The band edge of a layered potential

(a) A particle on the line has H = −d²/dx² + V (ħ²/2m = 1). V is periodic, and each period has layers of widths w = (1/2, 1/4, 1/2, 1/4, 1) and heights h = (0, 2, 1, 2, 8). Enclose the bottom E₀ of the spectrum.
(b) As in (a), with h = (0, 2, 1, 6, 8).
(c) As in (a), with h = (0, 2, 1, 10, 8).

Bounds are rounded outwards (lower ones down, upper ones up), the free gap is rounded down, and the rank-one test's sum is rounded up. Percentages come from the rounded numbers as printed.

(a) The bottom belongs to a periodic function, and H ≥ V + W′ − W² for any W. The mean of V is μ = (1/2 + 1/2 + 1/2 + 8)/(5/2) = 19/5, an upper bound. With W′ = μ − V, W passes the interfaces at 0, 19/10, 47/20, 15/4, 21/5, 0 plus a constant, so centring it gives E₀ ≥ 19/5 − (21/10)² = −61/100 = −0.61, no better than min V.

On one period −d²/dx² ≥ Δ(1 − |1⟩⟨1|), with Δ ≤ 4π²/(Σw)², the free gap, and |1⟩ the normalized constant. By Cauchy–Schwarz, H ≥ E if E < Δ and Σw/(h + Δ − E) ≤ Σw/Δ. Here 16π²/25 > 25/4 = Δ, and E = 7/3 passes the rank-one test: 6/47 + 3/71 + 6/59 + 3/71 + 12/143 ≤ 0.3978 ≤ 2/5. So E₀ ≥ 7/3 > 2.3333.

For an upper bound let g be periodic with mean zero and g″ = V − μ, so that ∫Vg = −∫g′². At depth t in each layer, the first-order correction is
  g = −3/32 + 9t/4 − 19t²/10: ∫g′² = 2389/2400, ∫g² = 17001/256000
  g = 89/160 + 7t/20 − 9t²/10: ∫g′² = 13/1600, ∫g² = 129773/1536000
  g = 47/80 − t/10 − 7t²/5: ∫g′² = 241/600, ∫g² = 6809/64000
  g = 3/16 − 3t/2 − 9t²/10: ∫g′² = 1197/1600, ∫g² = 2031/512000
  g = −39/160 − 39t/20 + 21t²/10: ∫g′² = 597/400, ∫g² = 37821/128000
In all ∫g′² = 175/48, ∫g² = 42757/76800 and ∫(V − μ)g² = 17009/32000. So 1 + (3/4)g gives E₀ ≤ 19/5 + (−875/256 + 153081/512000)/(5/2 + 128271/409600) < 2.6913.

So 2.3333 ≤ E₀ ≤ 2.6913, a gap of 32% of the depth below V's mean (1.12). Numerically (uncertified) E₀ ≈ 2.68403. On the same scale the lower bounds −0.6100 and 2.3333 miss it by 294% and 31%, and the upper bounds 3.8000 and 2.6913 by 100% and 0.65%.

(b) The mean of V is μ = (1/2 + 1/2 + 3/2 + 8)/(5/2) = 21/5, an upper bound. With W′ = μ − V, W passes the interfaces at 0, 21/10, 53/20, 17/4, 19/5, 0 plus a constant, so centring it gives E₀ ≥ 21/5 − (17/8)² = −101/320 > −0.32, no better than min V.

Here 16π²/25 > 25/4 = Δ, and E = 31/12 passes the rank-one test: 3/22 + 3/68 + 3/28 + 3/116 + 3/35 ≤ 0.39921 ≤ 2/5. So E₀ ≥ 31/12 > 2.58.

At depth t in each layer, the first-order correction is
  g = 1/160 + 23t/10 − 21t²/10: ∫g′² = 193/200, ∫g² = 76463/768000
  g = 101/160 + t/5 − 11t²/10: ∫g′² = 37/4800, ∫g² = 2407/24000
  g = 49/80 − 7t/20 − 8t²/5: ∫g′² = 1843/2400, ∫g² = 5819/64000
  g = 3/80 − 39t/20 + 9t²/10: ∫g′² = 1197/1600, ∫g² = 3243/256000
  g = −63/160 − 3t/2 + 19t²/10: ∫g′² = 409/300, ∫g² = 37621/128000
In all ∫g′² = 1849/480, ∫g² = 45877/76800 and ∫(V − μ)g² = 20153/96000. So 1 + (3/4)g gives E₀ ≤ 21/5 + (−1849/512 + 60459/512000)/(5/2 + 137631/409600) < 2.97.

So 2.58 ≤ E₀ ≤ 2.97, a gap of 31% of the depth below V's mean (1.25). Numerically (uncertified) E₀ ≈ 2.952. On the same scale the lower bounds −0.32 and 2.58 miss it by 262% and 30%, and the upper bounds 4.20 and 2.97 by 100% and 1.4%.

(c) The mean of V is μ = (1/2 + 1/2 + 5/2 + 8)/(5/2) = 23/5, an upper bound. With W′ = μ − V, W passes the interfaces at 0, 23/10, 59/20, 19/4, 17/5, 0 plus a constant, so centring it gives E₀ ≥ 23/5 − (19/8)² = −333/320 > −1.041, no better than min V.

Here 16π²/25 > 25/4 = Δ, and E = 8/3 passes the rank-one test: 6/43 + 3/67 + 6/55 + 3/163 + 12/139 ≤ 0.3982 ≤ 2/5. So E₀ ≥ 8/3 > 2.666.

At depth t in each layer, the first-order correction is
  g = 17/160 + 47t/20 − 23t²/10: ∫g′² = 2257/2400, ∫g² = 109027/768000
  g = 113/160 + t/20 − 13t²/10: ∫g′² = 133/4800, ∫g² = 60189/512000
  g = 51/80 − 3t/5 − 9t²/5: ∫g′² = 63/50, ∫g² = 5181/64000
  g = −9/80 − 12t/5 + 27t²/10: ∫g′² = 1251/1600, ∫g² = 18249/512000
  g = −87/160 − 21t/20 + 17t²/10: ∫g′² = 1663/1200, ∫g² = 38829/128000
In all ∫g′² = 211/48, ∫g² = 52183/76800 and ∫(V − μ)g² = −2519/96000. So 1 + (3/4)g gives E₀ ≤ 23/5 + (−1055/256 − 7557/512000)/(5/2 + 156549/409600) < 3.166.

So 2.666 ≤ E₀ ≤ 3.166, a gap of 34% of the depth below V's mean (1.46). Numerically (uncertified) E₀ ≈ 3.1438. On the same scale the lower bounds −1.041 and 2.666 miss it by 287% and 33%, and the upper bounds 4.600 and 3.166 by 100% and 1.5%.